The order of the levels of a potential that changes its power

In the continuum in three dimensions, H = −∇² + V(r) (ħ = 1, mass ½), with V(r) = 4√(1 + r⁴). A level's label starts with its number of radial nodes plus one. In what order do the lowest levels come, and how short a proof does each step have?

Bounds are rounded outwards (lower ones down, upper ones up), and each staircase's heights away from the curve that it bounds, sometimes with an extra margin. Gaps between levels come from the printed numbers.

At a fixed energy ε, the reduced radial function obeys w″ = Qw, with Q = ℓ(ℓ + 1)/r² + (V − ε). By Sturm's theorem its zeros count the sector's levels below ε, and raising Q can only remove zeros. So a staircase above Q can prove that one level is below ε, and a staircase below Q that the next is above. The table lists consecutive levels from a validated integration, with the running number of states, not counting spin. It then gives the uncertified kinetic energy, the gap to the next level, between the middles of their intervals and relative to the lower one's kinetic energy, a separating ε, and the fewest steps found for the two staircases, with at most 60 each and round radii.

level | E between | states | ⟨T⟩ | gap | ε | steps
1s | 8.212 and 8.213 | 1 | 2.56 | 133% | 10 | 4 + 3
1p | 11.615 and 11.616 | 4 | 4.54 | 80% | 13 | 10 + 3
1d | 15.236 and 15.237 | 9 | 6.56 | 5.6% | – | none found
2s | 15.602 and 15.603 | 10 | 6.65 | 51% | 17 | 7 + 3
1f | 18.983 and 18.984 | 17 | 8.61 | 4.0% | – | none found
2p | 19.328 and 19.329 | 20 | 8.64 | 40% | 21 | 15 + 3
1g | 22.808 and 22.809 | 29 | 10.7 | 2.7% | – | none found
2d | 23.096 and 23.097 | 34 | 10.6 | 2.0% | – | none found
3s | 23.306 and 23.307 | 35 | 10.7 | – | – | –

Three of these pairs of staircases are written out below. On a step of height ±k², let a be k times its length. Then y = w′/w becomes k(y + k tanh a)/(k + y tanh a) for +k², and k(y − k tan a)/(k + y tan a) for −k². w starts at zero, and the last step adds a zero if it's entered with y < −k. A wall is an infinitely high step, which starts w at zero or ends the count. Each row gives the radius where a step ends, its height (proved in interval arithmetic), a, the new y and the zeros so far. The proof itself uses unrounded a and y.

For 1p < 13, Q = 2/r² − 13 + 4√(1 + r⁴), and a staircase above Q must give at least one zero:
r | height | a | y | zeros
0.21 | wall | – | ∞ | 0
0.39 | 36.36 | 1.085 | 7.583 | 0
0.55 | 4.2 | 0.3279 | 3.791 | 0
0.72 | −2.2 | 0.2522 | 2.055 | 0
1.2 | −4.59 | 1.028 | −0.5785 | 0
1.4 | −3.17 | 0.3561 | −1.411 | 0
1.6 | −1.22 | 0.2209 | −2.327 | 0
1.9 | 2.54 | 0.4781 | −4.615 | 0
2.6 | 14.64 | 2.678 | 4.233 | 1
∞ | wall | – | – | 1

For 1d > 13, Q = 6/r² − 13 + 4√(1 + r⁴), and a staircase below Q must give no zeros:
r | height | a | y | zeros
0.67 | 4.75 | 1.460 | 2.428 | 0
1.75 | −1.84 | 1.465 | −0.5794 | 0
∞ | 1.84 | – | k ≈ 1.356 | 0

For 2s < 17, Q = 4√(1 + r⁴) − 17, and a staircase above Q must give at least two zeros:
r | height | a | y | zeros
0.71 | −12.5 | 2.510 | −4.835 | 0
1.4 | −8.1 | 1.964 | 0.3982 | 1
1.6 | −6 | 0.4899 | −0.8355 | 1
1.8 | −3.4 | 0.3688 | −1.877 | 1
2.05 | 0.3 | 0.1369 | −3.377 | 1
2.55 | 9.4 | 1.533 | 176.7 | 2
∞ | wall | – | – | 2

For 1f > 17, Q = 12/r² − 17 + 4√(1 + r⁴), and a staircase below Q must give no zeros:
r | height | a | y | zeros
0.84 | 4.9 | 1.859 | 2.324 | 0
1.95 | −2.11 | 1.612 | −0.9943 | 0
∞ | 1.88 | – | k ≈ 1.371 | 0

For 2p < 21, Q = 2/r² − 21 + 4√(1 + r⁴), and a staircase above Q must give at least two zeros:
r | height | a | y | zeros
0.14 | wall | – | ∞ | 0
0.26 | 85.1 | 1.107 | 11.49 | 0
0.37 | 12.6 | 0.3905 | 5.813 | 0
0.48 | −2.3 | 0.1668 | 3.378 | 0
0.59 | −8.2 | 0.3150 | 1.766 | 0
0.73 | −11 | 0.4643 | 0.08275 | 0
1.15 | −12.7 | 1.497 | −36.53 | 0
1.55 | −9.7 | 1.246 | 1.354 | 1
1.7 | −8 | 0.4243 | 0.06273 | 1
1.85 | −6.1 | 0.3705 | −0.8878 | 1
2 | −4 | 0.3000 | −1.746 | 1
2.15 | −1.6 | 0.1897 | −2.707 | 1
2.4 | 2.8 | 0.4183 | −5.678 | 1
3 | 15.5 | 2.362 | 4.343 | 2
∞ | wall | – | – | 2

For 1g > 21, Q = 20/r² − 21 + 4√(1 + r⁴), and a staircase below Q must give no zeros:
r | height | a | y | zeros
0.98 | 5.37 | 2.271 | 2.367 | 0
2.15 | −2.28 | 1.767 | −1.446 | 0
∞ | 2.24 | – | k ≈ 1.497 | 0